Using the spin of an open shell in a 2-RDM bound: 7 electrons in 6 orbitals of the radical N=C1[CH]CC1 with its H6–N–C2–C3 dihedral at 180°

The radical C₄H₆N (SMILES N=C1[CH]CC1, with its heavy atoms numbered from the left), with its H6–N–C2–C3 dihedral at 180°. Bond lengths in Å: N–C2 1.28; C2–C3 1.40; C3–H7 1.07. We keep 7 electrons in 6 localized ROHF/6-31G orbitals of the doublet, and freeze the other 30. Filled in the mean field: 1 = σ(C3–H7), 2 = sp(N), 3 = π(N–C2). Half filled: 4 = p(N) − p(C3). Empty: 5 = π*(N–C2–C3), 6 = σ*(C3–H7).

H = Σ h_pq E_pq + ½ Σ (pq|rs)(E_pq E_rs − δ_qr E_ps), where E_pq = a_p†a_q + b_p†b_q, and a and b annihilate up and down electrons. Our bounds are for this finite model, defined by these rounded integrals, with h_pq = h_qp, (pq|rs) = (qp|rs) = (rs|pq) and all others zero. Repulsion integrals under 2 were replaced by their mean field. All energies are in millihartree.
h11 = −2652, h22 = −2765, h33 = −2527, h44 = −2224, h55 = −2134, h66 = −1701, h12 = 6, h16 = −182, h26 = −6, h34 = −73, h35 = −171, h45 = −108
(11|11) = 697, (11|22) = 189, (11|33) = 228, (11|44) = 428, (11|55) = 273, (11|66) = 653, (22|22) = 747, (22|33) = 453, (22|44) = 262, (22|55) = 420, (22|66) = 186, (33|33) = 470, (33|44) = 301, (33|55) = 464, (33|66) = 227, (44|44) = 450, (44|55) = 338, (44|66) = 419, (55|55) = 499, (55|66) = 271, (66|66) = 664
(13|13) = 2, (14|14) = 37, (15|15) = 9, (16|16) = 158, (23|23) = 34, (24|24) = 12, (25|25) = 30, (34|34) = 57, (35|35) = 124, (45|45) = 70, (46|46) = 22, (56|56) = 6
(11|12) = −3, (11|16) = 13, (11|26) = −7, (11|34) = −67, (11|35) = −8, (11|45) = −98, (22|16) = 14, (22|26) = 9, (22|34) = 108, (22|35) = 121, (22|45) = 107, (33|16) = 31, (33|26) = 4, (33|34) = 54, (33|35) = 6, (33|45) = 71, (44|12) = −3, (44|16) = 92, (44|26) = −2, (44|34) = −51, (44|45) = −69, (55|12) = −2, (55|16) = 48, (55|26) = 3, (55|34) = 24, (55|35) = −35, (55|45) = 49, (66|12) = −2, (66|16) = −9, (66|26) = −6, (66|34) = −66, (66|35) = −10, (66|45) = −95
(12|16) = −3, (13|14) = −8, (13|15) = 3, (13|46) = −5, (13|56) = 3, (14|15) = −18, (14|24) = −3, (14|36) = −5, (14|46) = 25, (14|56) = −13, (15|36) = 3, (15|46) = −12, (15|56) = 6, (16|34) = −22, (16|35) = −4, (16|45) = −31, (23|24) = 19, (23|25) = 30, (24|25) = 18, (24|46) = −2, (26|34) = 3, (26|35) = 2, (26|45) = 3, (34|35) = 52, (34|45) = 54, (35|45) = 24, (36|46) = −5, (36|56) = 2, (46|56) = −11

How cheaply can we narrow the window on the energy E of the lowest doublet, and how much comes from its spin alone? The variational 2-RDM (two-electron reduced density matrix) lower bound, or bootstrap, is a semidefinite program. Its unknowns are the one- and two-body moments (expectation values), and it minimizes ⟨H⟩ under conditions that the true state meets. The moments that it finds, the minimizer, need not be those of any state. They can be taken real, and averaged over spin rotations and the changes of orbitals' signs that leave H unchanged. For an open shell, averaging over rotations makes the program smaller but the bound weaker. We start with the sum rules ⟨N⟩ = 7, ⟨E_pq N⟩ = 7⟨E_pq⟩ and ⟨S²⟩ = ¾, and with ⟨O†O⟩ ≥ 0 for every O that removes two electrons (the P condition), adds two (Q) or moves one (G). Our plan from the start is to take the state with Sz = S in place of the average over rotations. In the first step we compare that with some cheap conditions, and then we set a target for the gap. At each later step we try further conditions, going on to larger ones, up to a limit, if none gains much. We shortlist them by their results, and from that list keep the cheapest that meets the target, or else the cheapest that gains at least two thirds as much as the best.

For orbital 1, say, α1 = a1†a1, β1 = b1†b1, α1′ = 1 − α1, n1 = E11, m1 = 2 − n1, S1 is its spin, and s1 and d1 project on single and double occupation. A configuration lists the number of electrons in each orbital. The upper bound comes from a trial state, here the lowest doublet eigenvector, at −10966.387. Its main configurations, with their weights rounded down, are 222100 92.1%, 221110 3.2%, 220120 2.0%, 221200 0.97%, 022102 0.66%, 220210 0.49%. Numbers are computed in floating point unless they are called proved. Proved bounds are rounded outwards. Unproved energies and gains can be off by 1 in their last digit, as we round them so that they add up. Working uses the printed numbers, an expectation value given without working uses the unrounded moments, and a 0 may be a small number rounded.

Step 1. P, Q and G give −10972.050, which leaves a gap of 5.663. We show a few of the moments, rounded, in units of 10⁻⁴. We mostly pick ones that differ a lot from the trial state's, or that a test below depends on.
moment | meaning | trial state | minimizer
d6 | σ*(C3–H7) doubly occupied | 71 | 92
m1n5 | holes in σ(C3–H7) times electrons in π*(N–C2–C3) | 24 | 183
n5n6 | electrons in π*(N–C2–C3) times electrons in σ*(C3–H7) | 20 | 193
S3·S6 | spin correlation of π(N–C2) and σ*(C3–H7) | 0 | 29
S5·S6 | spin correlation of π*(N–C2–C3) and σ*(C3–H7) | −3 | 18
E61 | an electron from σ(C3–H7) to σ*(C3–H7) | −99 | −90
E53² | a pair from π(N–C2) to π*(N–C2–C3) | −2754 | −3100
Against the trial state, the minimizer changes the terms of H that move no electrons by +6.08. Among the others, it saves most on moving a pair from π(N–C2) to π*(N–C2–C3) (−4.29), then an electron from σ(C3–H7) to σ*(C3–H7) (−1.89), then two electrons from σ(C3–H7) and orbital 4 to π*(N–C2–C3) and σ*(C3–H7) (−1.63).

In this step we search separately for inequalities that involve the total spin, and reserve up to two numbered tests for them, even if other kinds of test promise more. To find the other numbered tests, we scan thousands of simple inequalities and equations at the minimizer, and pick a few that it breaks, favouring short ones with a large estimated gain.

(1) Let T = S1 + S6, the spin of σ(C3–H7) and σ*(C3–H7), and R = S − T. They must couple to spin ½, so T·S = ½(S² + T² − R²) is 0 if T² = 0, and otherwise has these ranges: T² = ¾, −¼ to ¾; T² = 2, −½ to 1. So T² − T·S ≥ 0.
⟨T·R⟩ = ⟨S1·S2 + S1·S3 + S1·S4 + S1·S5 + S2·S6 + S3·S6 + S4·S6 + S5·S6⟩ = 0 + 3 + (−12) + 12 + 0 + 29 + (−11) + 18 = 39
With T·S = T² + T·R, ⟨T² − T·S⟩ = ⟨−T·R⟩ = −39, which is impossible. The trial state gives 20.1.

(2) While σ*(C3–H7) holds one electron, the other orbitals have spin 0 or 1, to make ½ in all. Then S6·S = ½(S² + S6² − (S − S6)²) is ¾ or −¼. So S6·S ≤ ¾ s6.
⟨S6·S⟩ = ⟨¾ s6 + S1·S6 + S2·S6 + S3·S6 + S4·S6 + S5·S6⟩ = ¾(14) + 0 + 0 + 29 + (−11) + 18 = 46.5
⟨¾ s6 − S6·S⟩ = ¾(14) − 46.5 = −36, which is impossible. The trial state gives 14. Mixing in 36/50 ≈ 72% of the trial state would repair it, so alone it can close at most that much of the gap.

(3) The spin of π(N–C2) can couple to σ*(C3–H7) only while that holds one electron, and S3·S6 is −¾ in a singlet and ¼ in a triplet. So S3·S6 ≤ ¼ s6.
⟨¼ s6 − S3·S6⟩ = ¼(14) − 29 = −25.5, which is impossible. The trial state gives 6.2.

Erdahl's T2 condition is ⟨O†O + OO†⟩ ≥ 0 for any sum O of products of a creator followed by two annihilators. The three-body terms cancel. T2′ extends T2 by letting each of its two squares add its own single annihilators, on any of the same orbitals, to O. Three sets in braces give the orbitals for each of O's three factors. Doublet or quartet limits O to that spin. We can ask that a few orbitals have a positive reduced density matrix, with only the electron numbers and spins that the other orbitals can complete. Its higher moments are new unknowns, shared with any other condition on those orbitals.
A condition's cost is its number of Lagrange multipliers: one for an equation or inequality, and r(r + 1)/2 for each spin block with r rows, which makes 2034 for P, Q and G. Its least eigenvalue is that of its matrix at the current minimizer, in the moments' units, with a row for each distinct product of operators. Its gain is the rise in the bound when we add it and solve again. A density matrix has a row for each allowed state. Higher moments are chosen to make the least eigenvalue as large as possible, even where kept conditions share them.
Instead of averaging over rotations, we can take the member |ψ⟩ of the multiplet with Sz = S. Its up and down moments are then separate unknowns, the sum rules say that N↑ − 4, N↓ − 3 and S₊ = Σ a_p†b_p annihilate it, and each block has one change in Sz instead of one spin.
To search for good orbitals for a type of condition, we estimate the gains of many choices, solve with up to three of the most promising, and list the best. Other candidates may just take the orbitals of a numbered test. In all we solve with 17 conditions, and list 10.
condition | cost | least eigenvalue | gain
(2) alone | 1 | – | 0.041
(2) for every choice of orbitals | 6 | – | 0.074
density matrix of {3,6} | 15 | −13 | 0.056
(1) for every choice of orbitals | 15 | – | 0.076
(3) for every choice of orbitals | 30 | – | 0.210
T2 on {1,6}†{1,6}{4,5} | 172 | −52 | 1.580
quartet T2 on {1,3,4,5}†{1,5,6}{4,5,6} | 300 | −30 | 0.826
T2′ on {1,6}†{1,4}{1,4,5,6} | 583 | −49 | 1.631
density matrix of {1,4,5,6} | 846 | −1.9 | 3.257
P, Q and G for Sz = S | 5772 | – | 4.131
Taking Sz = S gains most in this table, but we put a low cap on the others' cost. Adding all of T1 instead, as defined below, would gain 4.587 at a cost of 2695. As planned, we take Sz = S from now on, and the gap falls to 1.532. We set a target of 0.2.

Step 2. The unit is now 10⁻⁵.
moment | meaning | trial state | minimizer
m1n6 | holes in σ(C3–H7) times electrons in σ*(C3–H7) | 3101 | 3405
n5n6 | electrons in π*(N–C2–C3) times electrons in σ*(C3–H7) | 203 | 749
α3 − β3 | spin density of π(N–C2) | 3599 | 3836
α4 − β4 | spin density of orbital 4 | 93819 | 93532
E61² | a pair from σ(C3–H7) to σ*(C3–H7) | −16793 | −17335

T1 is like T2, but for products of three annihilators. The negative eigenvalues of the whole T1 matrix, over spin orbitals, add up to −3143 in those units, with most weight on products of the orbitals 146 (16%), 156 (7%), 136 (7%) and 166 (6%). Those of T2 add up to −17065, led by 1†16 (5%), 4†16 (5%), 6†16 (4%) and 5†16 (4%).

(4) In a doublet, the spins of σ(C3–H7) and σ*(C3–H7) are correlated equally along every axis, since 3 S1z S6z − S1·S6 has spin 2, which can't couple ½ to ½.
⟨3 S1z S6z − S1·S6⟩ = ⟨−½ α1′α6 + ½ β1′α6 + ½ α1′β6 + a1†b6†b1a6 − ½ β1′β6⟩ = −½(864) + ½(886) + ½(788) + 1 − ½(866) = −27, which is impossible.

(5) This tests the amplitude for moving an electron from π(N–C2) to π*(N–C2–C3) with the T1 operators u = a1b1a6, v = b3a4a6 and w = b4a5a6, writing (u,v) for ⟨u†v + vu†⟩.
(u,u) = ⟨α1β1α6 + α1′β1′α6′⟩ = ⟨α6 + α1′β1′ − α1′α6 − β1′α6⟩ = 907 + 842 − 864 − 886 = −1, which is already impossible
(v,v) = ⟨β3α4α6 + β3′α4′α6′⟩ = ⟨β3′ − β3′α4 − β3′α6 + α4α6⟩ = 6765 − 4453 − 264 + 643 = 2691
(w,w) = ⟨β4α5α6 + β4′α5′α6′⟩ = ⟨1 − β4 − α5 − α6 + β4α5 + β4α6 + α5α6⟩ = 100000 − 3976 − 5455 − 907 + 2862 + 297 + 289 = 93110
(u,v) = ⟨−a4†b3†b1a1⟩ = 280
(u,w) = ⟨−a5†b4†b1a1⟩ = −2586
(v,w) = ⟨a5†b4†b3a4⟩ = −14422
For O = 20u + 4v + w, (O,O) = 400(−1) + 16(2691) + 93110 + 160(280) + 40(−2586) + 8(−14422) = −38250, which is impossible. The trial state gives 16735. So alone it can close at most 38250/54985 ≈ 70% of the gap.

(6) X = α6 + β6 − β1′ takes integer values, so X(X − 1) ≥ 0.
⟨½X(X − 1)⟩ = ⟨β1′ − β1′α6 − β1′β6 + α6β6⟩ = 941 − 886 − 866 + 792 = −19, which is impossible. The trial state gives 15.5. So alone it can close at most 19/34.5 ≈ 55% of the gap.

Spin-resolved P, Q and G count only the part of O|ψ⟩ whose spin equals its Sz = M ≥ 0. With O′ = [S₊, O] and O″ = [S₊, O′], its squared norm is ⟨O†O⟩ − ⟨O′†O′⟩/(2M + 2) + ⟨O″†O″⟩/(2(2M + 2)(2M + 3)). The quadrupole sum rules say that all two-body operators of spin 2 have zero expectation in a doublet.
We solve with 18 conditions, and list 12. From a long list like this one we also drop some at random, but never the best of all.
condition | cost | least eigenvalue | gain
(5) alone | 1 | – | 0.080
(6) alone | 1 | – | 0.016
density matrix of {1,6} | 26 | – | 0.021
quadrupole sum rules | 120 | – | 0.137
density matrix of {1,4,6} | 218 | – | 0.462
T1 on {1}{1,6}{3,4,5,6} | 222 | −171 | 0.634
T2 on {3,4,5}†{1,6}{1,6} | 252 | −234 | 0.736
T1 on {6}{1,4}{1,3,5} | 302 | −101 | 0.232
T2′ on {3,4,5}†{1,6}{1,6} | 662 | −235 | 0.743
spin-resolved Q | 786 | −41 | 0.042
spin-resolved P | 786 | −181 | 0.044
spin-resolved G | 3294 | −173 | 0.368
We keep T1 on {1}{1,6}{3,4,5,6}, and the gap falls to 0.898.

Step 3.
moment | meaning | trial state | minimizer
m1n5 | holes in σ(C3–H7) times electrons in π*(N–C2–C3) | 237 | 965
n5n6 | electrons in π*(N–C2–C3) times electrons in σ*(C3–H7) | 203 | 912
α3 − β3 | spin density of π(N–C2) | 3599 | 3728
α4 − β4 | spin density of orbital 4 | 93819 | 93575
E53 | an electron from π(N–C2) to π*(N–C2–C3) | −1643 | −1588

The negative eigenvalues of T1 add up to −1846, led by 146 (10%), 345 (9%), 446 (7%) and 166 (6%). Those of T2 add up to −10741, led by 4†16 (4%), 6†16 (4%), 1†16 (4%) and 3†16 (3%).

(7) X = α1′ + β4 + β5 − β3′ − α6 takes integer values, so X(X − 1) ≥ 0.
⟨½X(X − 1)⟩ = ⟨β3′ + α6 − α1′β3′ + α1′β4 + α1′β5 − α1′α6 − β3′β4 − β3′β5 + β3′α6 + β4β5 − β4α6 − β5α6⟩ = 6643 + 914 − 286 + 179 + 123 − 797 − 3846 − 2875 + 283 + 67 − 280 − 187 = −62, which is impossible. The trial state gives 17.7. So alone it can close at most 62/79.7 ≈ 78% of the gap.

Braces limit O to some orbitals.
We solve with 14 conditions, and list 10.
condition | cost | least eigenvalue | gain
(7) alone | 1 | – | 0.072
quadrupole sum rules | 120 | – | 0.085
T2′ on {1,2} | 216 | −19 | 0.002
density matrix of {1,4,6} | 218 | – | 0.255
T2 on {3,4,5}†{1,6}{1,6} | 252 | −78 | 0.294
T1 on {1,5}{1,4,6}{4,5,6} | 526 | −65 | 0.329
T2′ on {3,4,5}†{1,6}{1,6} | 662 | −80 | 0.297
spin-resolved P | 786 | −20 | 0.005
spin-resolved Q | 786 | −63 | 0.018
spin-resolved G | 3294 | −163 | 0.146
We keep the density matrix of {1,4,6}, and the gap falls to 0.643.

Step 4.
moment | meaning | trial state | minimizer
m1n5 | holes in σ(C3–H7) times electrons in π*(N–C2–C3) | 237 | 671
n5n6 | electrons in π*(N–C2–C3) times electrons in σ*(C3–H7) | 203 | 668
α1 − β1 | spin density of σ(C3–H7) | 158 | 141
α2 − β2 | spin density of sp(N) | 0 | 15
E61E54 | electrons from σ(C3–H7) to σ*(C3–H7) and from orbital 4 to π*(N–C2–C3) | 2523 | 3018
Against the trial state, the minimizer changes the terms of H that move no electrons by +0.81. Among the others, it saves most on moving two electrons from σ(C3–H7) and orbital 4 to π*(N–C2–C3) and σ*(C3–H7) (−0.39), then two electrons from σ(C3–H7) and π(N–C2) to orbital 4 and σ*(C3–H7) (−0.27), then a pair from π(N–C2) to π*(N–C2–C3) (−0.20).

The negative eigenvalues of T1 add up to −1523, led by 345 (10%), 146 (10%), 446 (7%) and 135 (6%). Those of T2 add up to −8077, led by 6†16 (4%), 6†35 (3%), 1†16 (3%) and 4†16 (3%).

(8) In a doublet, the spins of π*(N–C2–C3) and σ*(C3–H7) are correlated equally along every axis, since 3 S5z S6z − S5·S6 has spin 2, which can't couple ½ to ½.
⟨3 S5z S6z − S5·S6⟩ = ⟨½ α5α6 − ½ β5α6 − ½ α5β6 + a5†b6†b5a6 + ½ β5β6⟩ = ½(206) − ½(141) − ½(227) + 14 + ½(94) = −20, which is impossible.

We solve with 13 conditions, and list 9.
condition | cost | least eigenvalue | gain
quadrupole sum rules | 120 | – | 0.043
T2′ on {1,2} | 216 | −15 | 0.000
density matrix of {3,4,5} | 218 | – | 0.097
T1 on {1,6}{1,4,5}{4,5,6} | 526 | −64 | 0.176
T2′ on {3,4,5}†{1,6}{1,6} | 662 | −51 | 0.122
spin-resolved Q | 786 | −27 | 0.016
spin-resolved P | 786 | −9.4 | 0.003
T2 on {1,3,4,5}†{6}{1,5,6} | 884 | −39 | 0.094
spin-resolved G | 3294 | −86 | 0.099
We keep T1 on {1,6}{1,4,5}{4,5,6}, and the gap falls to 0.467.

Step 5.
moment | meaning | trial state | minimizer
m1n5 | holes in σ(C3–H7) times electrons in π*(N–C2–C3) | 237 | 538
n5n6 | electrons in π*(N–C2–C3) times electrons in σ*(C3–H7) | 203 | 583
α2 − β2 | spin density of sp(N) | 0 | 17
α4 − β4 | spin density of orbital 4 | 93819 | 93791
E61E54 | electrons from σ(C3–H7) to σ*(C3–H7) and from orbital 4 to π*(N–C2–C3) | 2523 | 2982

The negative eigenvalues of T1 add up to −1054, led by 345 (11%), 126 (7%), 146 (7%) and 356 (6%). Those of T2 add up to −5983, led by 6†16 (3%), 5†16 (3%), 1†16 (3%) and 5†35 (3%).

(9) In a doublet, the spins of π(N–C2) and orbital 4 are correlated equally along every axis, since 3 S3z S4z − S3·S4 has spin 2, which can't couple ½ to ½.
⟨3 S3z S4z − S3·S4⟩ = ⟨−½ α3′α4 + ½ β3′α4 + ½ α3′β4 + a3†b4†b3a4 − ½ β3′β4⟩ = −½(2902) + ½(4316) + ½(526) + 859 − ½(3683) = −12.5, which is impossible.

We solve with 19 conditions, and list 12.
condition | cost | least eigenvalue | gain
quadrupole sum rules | 120 | – | 0.031
density matrix of {3,4,5} | 218 | – | 0.086
T1 on {1,3,4,5} | 620 | −34 | 0.066
T2′ on {1,6}†{4}{3,4,5} | 620 | −36 | 0.026
T2 on {1,6}†{3,4,5}{3,4,5} | 642 | −63 | 0.082
T2′ on {3,4,5}†{1,6}{1,6} | 662 | −23 | 0.033
spin-resolved Q | 786 | −22 | 0.023
spin-resolved P | 786 | −10 | 0.004
T1 on {4,5}{1,4,5}{3,5,6} | 868 | −36 | 0.045
T1 on {1,3,4}{3,5,6}{4,5,6} | 1916 | −53 | 0.163
T2′ on {1,3,4}†{4,5,6}{4,5,6} | 2252 | −42 | 0.107
spin-resolved G | 3294 | −56 | 0.077
We keep T1 on {1,3,4}{3,5,6}{4,5,6}, and the gap falls to 0.304.

Step 6.
moment | meaning | trial state | minimizer
m1n6 | holes in σ(C3–H7) times electrons in σ*(C3–H7) | 3101 | 3148
n5n6 | electrons in π*(N–C2–C3) times electrons in σ*(C3–H7) | 203 | 407
α3 − β3 | spin density of π(N–C2) | 3599 | 3614
α4 − β4 | spin density of orbital 4 | 93819 | 93770
E61E54 | electrons from σ(C3–H7) to σ*(C3–H7) and from orbital 4 to π*(N–C2–C3) | 2523 | 2753

The negative eigenvalues of T1 add up to −483, led by 146 (11%), 235 (10%), 446 (7%) and 126 (6%). Those of T2 add up to −3159, led by 6†16 (4%), 2†26 (3%), 2†34 (3%) and 3†34 (3%).

(10) This tests the amplitude for moving two electrons from σ(C3–H7) to π(N–C2) and orbital 4 with the T1 operators u = a1b1b6, v = a1b2b6, w = a3b5b6 and x = b3a4b6.
(u,u) = ⟨α1β1β6 + α1′β1′β6′⟩ = ⟨β6 + α1′β1′ − α1′β6 − β1′β6⟩ = 17
(v,v) = ⟨α1β2β6 + α1′β2′β6′⟩ = ⟨β6 + α1′β2′ − α1′β6 − β2′β6⟩ = 75
(w,w) = ⟨α3β5β6 + α3′β5′β6′⟩ = ⟨α3′ − α3′β5 − α3′β6 + β5β6⟩ = 852
(x,x) = ⟨β3α4β6 + β3′α4′β6′⟩ = ⟨β3′ − β3′α4 − β3′β6 + α4β6⟩ = 2872
(u,v) = ⟨−b2†b1α1′ + b2†b1β6⟩ = 29
(u,w) = ⟨a3†b5†b1a1⟩ = 58
(u,x) = ⟨−a4†b3†b1a1⟩ = 179
(v,w) = ⟨a3†b5†b2a1⟩ = −8
(v,x) = ⟨−a4†b3†b2a1⟩ = −12
(w,x) = ⟨−a3†b5†b3a4⟩ = −118
For O = 15u − 5v − w − x, (O,O) = 225(17) + 25(75) + 852 + 2872 − 150(29) − 30(58) − 30(179) + 10(−8) + 10(−12) + 2(−118) = −2472, which is impossible. The trial state gives 1660. So alone it can close at most 2472/4132 ≈ 60% of the gap.

We solve with 20 conditions, and list 12.
condition | cost | least eigenvalue | gain
(10) alone | 1 | – | 0.004
(10) with any coefficients | 10 | −9.4 | 0.006
quadrupole sum rules | 120 | – | 0.031
density matrix of {1,2,6} | 218 | – | 0.031
spin-resolved Q | 786 | −29 | 0.014
spin-resolved P | 786 | −2.0 | 0.003
density matrices of {1,2,3}, {1,2,4}, {1,2,6} and {3,4,5} | 872 | – | 0.062
T2′ on {1,3,4}†{4,5,6}{4,5,6} | 2252 | −14 | 0.025
T1 on {1,3,4,5,6} | 2660 | −25 | 0.078
spin-resolved G | 3294 | −29 | 0.044
all of T1 | 8610 | −44 | 0.188
T2 on {1,3,4,5,6}†{1,3,4,5}{1,3,4,5} | 13140 | −30 | 0.044
We keep all of T1, and the gap falls to 0.116.

That meets the target. All three spin-resolved conditions and the quadrupole sum rules, in place of our additions, would leave 1.042. Leaving out each addition in turn would lose 0.000, 0.002, 0.000, 0.000 and 0.188. So T1 on {1,3,4}{3,5,6}{4,5,6}, the costliest that the target can spare, could now be dropped, which would save 1916 and leave a gap of 0.116. For comparison, P, Q and G for Sz = S would leave 0.118 with all of T1 at a cost of 8610, or 0.006 with all of T2′ at a cost of 109632.

For the conditions that we kept, the Lagrange multipliers write H as a constant plus terms with nonnegative expectation values (a sum-of-squares certificate, too long to print). Rounding them and the trial state, checking in exact arithmetic and rounding the result outwards proves −10966.503 ≤ E ≤ −10966.387.
Evaluating the certificate in the trial state shows where the remaining gap is, rounded so as to add up: 0.001 in P, 0.010 in Q, 0.058 in G, 0.002 in the density matrix of {1,4,6} and 0.045 in all of T1. The other conditions have under 0.001 each.